13 repelling beads joined by 14 springs

Classical beads a to m move in a plane. Each of the springs ab, bc, bm, cd, ch, cl, de, ef, fg, fi, fl, gh, ij, ik has the energy r²/2, and each of the 78 pairs of beads adds −ln r, r being their distance. Springs can cross. Enclose the lowest energy E₀.

Bounds are rounded outwards (lower ones down, upper ones up), the best c down, and energies in other dimensions up. Unless stated otherwise, gaps come from the printed bounds.

For any w > 0, −ln r ≥ m(w) − wr²/2 with m = (1 + ln w)/2, and equality at w = 1/r². Giving each pair a weight w leaves Σ m(w) plus a quadratic form in the positions, with the matrix Ω = L − L(w), where L is the springs' graph Laplacian and L(w) that of the weights. So Ω ⪰ 0 proves E₀ ≥ Σ m(w).

Equal weights. The degrees are 1, 3, 4, 2, 2, 4, 2, 2, 3, 1, 1, 2, 1, and det(λ − L) = λ(λ − 1)³(λ − 3)(λ⁴ − 11λ³ + 38λ² − 43λ + 7)(λ⁴ − 11λ³ + 38λ² − 45λ + 13). Its lowest nonzero root, 0.1943, must cover the eigenvalue 13w of L(w), so w = 0.01494 (rounded down) and E₀ ≥ −124.95.

Paths. There are 14, 23, 20, 13, 4, 4 pairs at graph distances D = 1, 2, 3, 4, 5, 6. Try w = c/D². By Cauchy–Schwarz a pair's r² is at most D times the sum of r² along a shortest path, so it loads each spring there by c/D, shared equally among such paths. The loads, divided by c, are
bc fi: 1 + 5/2 + 9/3 + 7/4 + 4/5 + 4/6 = 9.7167
cl fl: 1 + 4/2 + 4/3 + 5/4 + 4/5 + 4/6 = 7.05
cd ch ef fg: 1 + 4/2 + 4/3 + 2/4 = 4.8333
ab bm ij ik: 1 + 2/2 + 3/3 + 3/4 + 1/5 + 2/6 = 4.2833
de gh: 1 + 2/2 + 3/3 + 4/4 = 4
Loads up to 1 keep Ω ⪰ 0, so c ≈ 0.1029. The unrounded c gives m ≈ −0.6369, −1.3301, −1.7355, −2.0232, −2.2464, −2.4287 and E₀ ≥ −119.23. Testing Ω directly allows c = 0.1615, for −101.65.

Free weights. E is convex in the Gram matrix of the beads, so its minimum in 12 dimensions is easy to find, and its unrounded distances give the best w, here rounded down.
pairs | D | r | w | m | r in 2D
ab bm ij ik | 1 | 1.845 | 0.293 | −0.1138 | 1.84
bc fi | 1 | 3.658 | 0.0747 | −0.7971 | 3.66
cd ch ef fg | 1 | 2.095 | 0.227 | −0.2414 | 2.12
cl fl | 1 | 2.426 | 0.169 | −0.3889 | 2.37
de gh | 1 | 2.038 | 0.24 | −0.2136 | 2.07
ac cm fj fk | 2 | 5.327 | 0.0352 | −1.1734 | 5.33
am jk | 2 | 1.887 | 0.28 | −0.1365 | 1.88
bd bh ei gi | 2 | 5.264 | 0.036 | −1.1621 | 5.26
bl il | 2 | 6.023 | 0.0275 | −1.2968 | 6.03
ce cg df fh | 2 | 3.741 | 0.0714 | −0.8197 | 3.78
cf | 2 | 4.715 | 0.0449 | −1.0517 | 4.74
dh eg | 2 | 3.100 | 0.104 | −0.6317 | 3.28
dl el gl hl | 2 | 2.114 | 0.223 | −0.2503 | 1.94
ad ah dm ej ek gj gk hm | 3 | 6.857 | 0.0212 | −1.4269 | 6.62–7.07
al jl kl lm | 3 | 7.659 | 0.017 | −1.5373 | 7.67
be bg di hi | 3 | 7.225 | 0.0191 | −1.4790 | 7.25
bf ci | 3 | 8.370 | 0.0142 | −1.6273 | 8.39
dg eh | 3 | 3.710 | 0.0726 | −0.8114 | 3.88
ae ag dj dk em gm hj hk | 4 | 8.830 | 0.0128 | −1.6792 | 8.67–9.02
af cj ck fm | 4 | 9.999 | 0.01 | −1.8026 | 10.03
bi | 4 | 12.021 | 0.00692 | −1.9867 | 12.05
ai bj bk im | 5 | 13.637 | 0.00537 | −2.1135 | 13.67
aj ak jm km | 6 | 15.246 | 0.0043 | −2.2246 | 15.23–15.34
Ω has the diagonal 0.283, 2.17, 3.01, 0.939, 0.939, 3.01, 0.939, 0.939, 2.17, 0.283, 0.283, 0.647, 0.283, and exact elimination finds only the positive pivots 0.283, 0.402, 1.26, 0.642, 0.165, 0.287, 0.541, 0.007, 0.301, 0.003, 0.003, 0.002. So E₀ ≥ −91.37. Weights of 14 digits (0.02 s) give −91.276, and with the best of 150 descents in 2D,
−91.276 ≤ E₀ ≤ −91.221.

Relative to the spring energy, which the virial theorem fixes at 39, the gap is 86% with equal weights, 72% with paths, 27% with the best c and 0.14% with free weights. The relaxed optimum spans 5 dimensions (numerically), with Σx² = 318, 9.61, 1.78, 1.78, 1.44 along its principal axes. The trial has Σx² = 320, 14.3. Of the gap, from unrounded values, 0.6% is the quadratic form Ω, and the tangents lose 99.4%, led by the rows of dl (52.8%), ad (16.1%) and dh (12.5%). The best energies found in 1D (−77.747) and in 3D (−91.273) obey the same bound.